Exactly solvable pieces for the spin-1/2 Heisenberg model on the triangular lattice with third-neighbour bonds, J = (1, 1)

Spins 1/2 sit on the infinite triangular lattice with third-neighbour bonds. Its 2D cell has one site (A), and A(1,0) is A shifted by (1,0) cells. Each cell's six bonds form two symmetry classes:
class 1, J₁ = 1: A–A(1,0), A–A(0,1), A–A(1,−1) (first neighbours, making a connected net)
class 2, J₂ = 1: A–A(2,0), A–A(0,2), A–A(2,−2) (third neighbours, making separate nets)
H = Σ J Sᵢ·Sⱼ counts each bond once, with ħ = 1. Bound the ground-state energy per site, e.

Decimal bounds are rounded outwards (lower ones down, upper ones up). Gaps and percentages come from the printed numbers.

Let cₖ be the mean of ⟨S·S⟩ over class k. The classes have 3 and 3 bonds per site, so e = 3c₁ + 3c₂. An operator inequality on a small piece, averaged over its symmetry copies, constrains c₁ and c₂ in any state. Minimizing e under such constraints gives a lower bound. A piece's sites are numbered as listed, and a sum of spins shares its letter with its quantum number.

Single bonds allow −3/4 ≤ c₁, c₂ ≤ 1/4, so e ≥ −9/2, with the optimum c = (−3/4, −3/4).

Stars.
(a) On the twelve-arm star {A, A(1,0), A(−1,0), A(0,1), A(0,−1), A(2,0), A(−2,0), A(1,−1), A(−1,1), A(0,2), A(0,−2), A(2,−2), A(−2,2)}, K = S₂+…+S₁₃ and T = S₁+K give S₁·K = (1/2)T(T+1) − (1/2)K(K+1) − 3/8, with minimum −7/2 at (K, T) = (6, 11/2) (next −3 at (5, 9/2), then −5/2 at (4, 7/2)). Its six class-1 and six class-2 bonds give 6c₁ + 6c₂ ≥ −7/2, which the last optimum's −9 violates.
By (a), e = (1/2)(6c₁ + 6c₂) ≥ −7/4, now at c = (−1/4, −1/3).

Simplices.
(b) On the triangle {A, A(2,0), A(0,2)}, T = S₁+S₂+S₃ gives S₁·S₂ + S₁·S₃ + S₂·S₃ = (1/2)T(T+1) − 9/8, with minimum −3/4 at T = 1/2 (next 3/4 at 3/2). Its three bonds of class 2 give 3c₂ ≥ −3/4, which the last optimum's −1 violates.
(c) The triangle {A, A(1,0), A(0,1)} has the levels of (b). Its three bonds of class 1 give 3c₁ ≥ −3/4, which the last optimum's −3/4 just meets.
By (b) and (c), e = (3c₂) + (3c₁) ≥ −3/4 − 3/4 = −3/2, now at c = (−1/4, −1/4).

Complete multipartite pieces gain nothing, as c = (−1/4, −1/4) still satisfies all 11 inequalities kept for these pieces, which aren't listed here.

Pieces with weighted inner bonds.
(d) On the 6-site piece {A, A(1,0), A(−1,0), A(0,1), A(2,0), A(1,−1)}, K = S₁+S₂, L = S₃+S₄+S₅+S₆ and T = K+L give K·L + 3S₁·S₂ = (1/2)T(T+1) − (1/2)L(L+1) + K(K+1) − 9/4, with minimum −9/4 at (K, L, T) = (0, 0, 0), (0, 1, 1), (0, 2, 2) and (1, 2, 1) (next −5/4 at (1, 1, 0)). Its bonds 1–2, 1–3, 1–4, 1–6, 2–4, 2–5, 2–6 (class 1) and 1–5, 2–3 (class 2), counted with their weights, give 9c₁ + 2c₂ ≥ −9/4, which the last optimum's −11/4 violates.
(e) On the three-triangle windmill {A, A(2,0), A(0,2), A(−2,0), A(−2,2), A(0,−2), A(2,−2)}, K = S₂+S₃, L = S₄+S₅, M = S₆+S₇, N = K+L+M and T = S₁+N give 2S₁·N + S₆·S₇ + S₄·S₅ + S₂·S₃ = T(T+1) − N(N+1) + (1/2)M(M+1) + (1/2)L(L+1) + (1/2)K(K+1) − 3, with minimum −13/4 at (K, L, M, N, T) = (0, 0, 1, 1, 1/2), (0, 1, 1, 2, 3/2) and (1, 1, 1, 3, 5/2) (next −9/4), up to swapping like groups of sites. Its nine bonds of class 2, counted with their weights, give 15c₂ ≥ −13/4, which the last optimum's −15/4 violates.
By (d) and (e), e = (1/3)(9c₁ + 2c₂) + (7/45)(15c₂) ≥ −3/4 − 91/180 = −113/90, now at c = (−109/540, −13/60).

Trial states give upper bounds.
Point the spins in a plane, and turn them by 120° and 240° per cell along the two axes. Then c₁ = (1/4)cos 120° and c₂ = (1/4)cos 120°, so e ≤ −3/4 = −0.75.
Or isolate the complete bipartite graph of 3 + 3 sites {A, A(1,1), A(2,−1), A(0,1), A(2,0), A(1,−1)} and the bond {A(0,2), A(2,2)}, repeated by (3,−2) and (1,2). Rotation-averaged ground states make all other bonds vanish. On {A, A(1,1), A(2,−1), A(0,1), A(2,0), A(1,−1)}, K = S₁+S₂+S₃, L = S₄+S₅+S₆ and T = K+L give K·L = (1/2)T(T+1) − (1/2)L(L+1) − (1/2)K(K+1), with minimum −15/4 at (K, L, T) = (3/2, 3/2, 0). So e ≤ (−15/4 − 3/4)/8 = −9/16 = −0.5625.

Each row keeps the pieces above it, except in the last column. Gaps run from the exact fractions above to the −3/4 of the coplanar state, relative to its magnitude.
pieces added | inequalities kept for these pieces (the strongest for each left side) | e ≥ | gap | e ≥ from these and single bonds
single bonds | 4 | −4.5000 | 500% | −4.5000
stars | 7 | −1.7500 | 133% | −1.7500
simplices | 3 | −1.5000 | 100% | −1.5000
complete multipartite pieces | 11 | −1.5000 | 100% | −1.8000
pieces with weighted inner bonds | 86 | −1.2556 | 67% | −1.2556
The last column also rests on:
  4c₂ ≥ −2, from equal weights on the square {A, A(2,0), A(0,2), A(2,−2)} (opposite corners first)
  5c₁ + 3c₂ ≥ −2, from equal weights on the square pyramid {A, A(1,0), A(0,2), A(0,1), A(2,0)}
  for complete multipartite pieces, e = (3/10)(4c₂) + (3/5)(5c₁ + 3c₂) ≥ −3/5 − 6/5 = −9/5
Of the inequalities kept in all rows together, 100 aren't printed above, as no bound in the table needs them.

So −1.2556 ≤ e ≤ −0.7500. The coplanar state, with c = (−1/8, −1/8), leaves slack 7/8 in (d) and 11/8 in (e). Multiplied by 1/3 and 7/45, that is 58% and 42% of the gap of 91/180. With e ≤ −3/4, single bonds and the lettered inequalities force −0.250 ≤ c₁ ≤ −0.033; −0.217 ≤ c₂ ≤ 0.000.